A donor in a parabolic wire and a parallel magnetic field

The confinement has ω_x = 0.25 and ω_y = 1, and B = 1 lies along z. In effective atomic units and without spin, H = ½(p + A)² + 0.03125x² + ½y² − 1/r, with A = (−0.8y, 0.2x, 0). Enclose E, the lowest level with odd parity under (x, y) → (−x, −y) and even parity under z → −z, in the 3D continuum.

Bounds, including intermediate ones, are rounded outwards (lower ones down, upper ones up). Gaps and percentages come from the printed numbers.

Expanded, H = H₀ − 1/r with H₀ = ½p² + 0.05125x² + 0.82y² + 0.2x p_y − 0.8y p_x. Its normal modes have Ω⁴ − 2.0625Ω² + 0.0625 = 0, or Ω = 0.17539 and 1.4254, with one quantum of 0.17539 for the odd parity, and motion along z is free. So its spectrum in the sector starts at E₀ ≈ 0.9758.

By the diamagnetic inequality, 0.365(p + A)² − 1/r ≥ −0.5/0.73. The rest of H is at least 0.4663, so E ≥ −0.2187. Giving 0.195p² to the attraction puts its level n = 2 at −0.125/0.39. Then H₀ − 0.195p² has Ω⁴ − 1.38293Ω² + 0.00811801 = 0, or Ω = 0.076781 and 1.1735, with one quantum of 0.076781 for the odd parity, so it's at least 0.7019. Together, E ≥ 0.3813. From above, the trial function r e^(−λr) with nℓ, m = 2p, −1 has ⟨H⟩ = 0.5λ² − 0.5λ − 0.5 + 2.61375/λ², and λ = 1.7 gives E ≤ 0.9995.

To prove E ≥ ε, show that H − ε has no negative eigenvalue. For a share t of the kinetic energy, write H − ε = [t(p² + λ²)/2 − 1/r] + W. The bracket is diagonal in the Sturmians, which are Coulomb functions with the common exponent λ and ⟨1/r⟩ = 1. Its entries are tλn − 1, with n = radial nodes + ℓ + 1, so only the first few are negative. If W ≥ 0, then W ≥ WP(PWP)⁻¹PW for any projector P (Aronszajn), and with P on a few Sturmians that leaves a finite matrix.

Now P takes all Sturmians with n ≤ N. The upper bound is Rayleigh–Ritz's in the same shells, with its own λ, and both are checked in interval arithmetic.
N | functions | λ | t | lower | upper | gap/binding | seconds, given λ
2 | 2 | 1.9 | 0.223 | 0.421 | 0.83 | 0.89 | 0.02
3 | 4 | 1.5 | 0.29 | 0.446 | 0.71 | 0.57 | 0.01
4 | 10 | 2 | 0.19 | 0.467 | 0.576 | 0.24 | 0.02
6 | 28 | 2 | 0.18 | 0.491 | 0.527 | 0.078 | 0.02
8 | 60 | 2.5 | 0.124 | 0.5078 | 0.5172 | 0.020 | 0.04
11 | 140 | 2.5 | 0.123 | 0.5128 | 0.51479 | 0.0043 | 0.1
15 | 336 | 2.5 | 0.122 | 0.51403 | 0.51424 | 4.5e-4 | 0.7
17 | 480 | 3 | 0.089 | 0.514127 | 0.514198 | 1.5e-4 | 0.6
With E₀ ≈ 0.9757811, the binding energy obeys 0.461583 ≤ E₀ − E ≤ 0.461655, and relative gaps use its lower end. The earlier lower bounds fall short of the best upper one by 159% (diamagnetic inequality) and 29% (shared kinetic energy).

Keeping only the lowest angular momenta, at N = 11 and the same λ, with t searched afresh:
max ℓ | its weight in ψ at N = 17 (uncertified) | lower | upper
1 | 0.8831 | 0.444 | 0.67
3 | 0.0996 | 0.486 | 0.546
5 | 0.0143 | 0.503 | 0.5218
7 | 0.0024 | 0.5105 | 0.5162

The best Ritz function's moments (uncertified), with the first trial's in brackets, are ⟨1/r⟩ ≈ 0.588 (0.850), ⟨x²⟩ ≈ 2.59 (1.04), ⟨y²⟩ ≈ 0.521 (1.04), ⟨z²⟩ ≈ 1.76 (0.519) and ⟨L_z⟩ ≈ −0.686 (−1.00).

Other levels, bounded the same way:
sector | level | lower | upper | level − E ≥ | ≤
even m, even in z | 1 | −0.11978 | −0.11977 | −0.63398 | −0.63389
even m, odd in z | 1 | 0.5268 | 0.5316 | 0.0126 | 0.0175

Varying a factor on the confining frequencies:
factor | E₀ | binding at least | at most
0.3 | 0.5555 | 0.44449 | 0.44454
0.7 | 0.7641 | 0.44480 | 0.44489
1 | 0.9758 | 0.46158 | 0.46166
1.4 | 1.291 | 0.49133 | 0.49179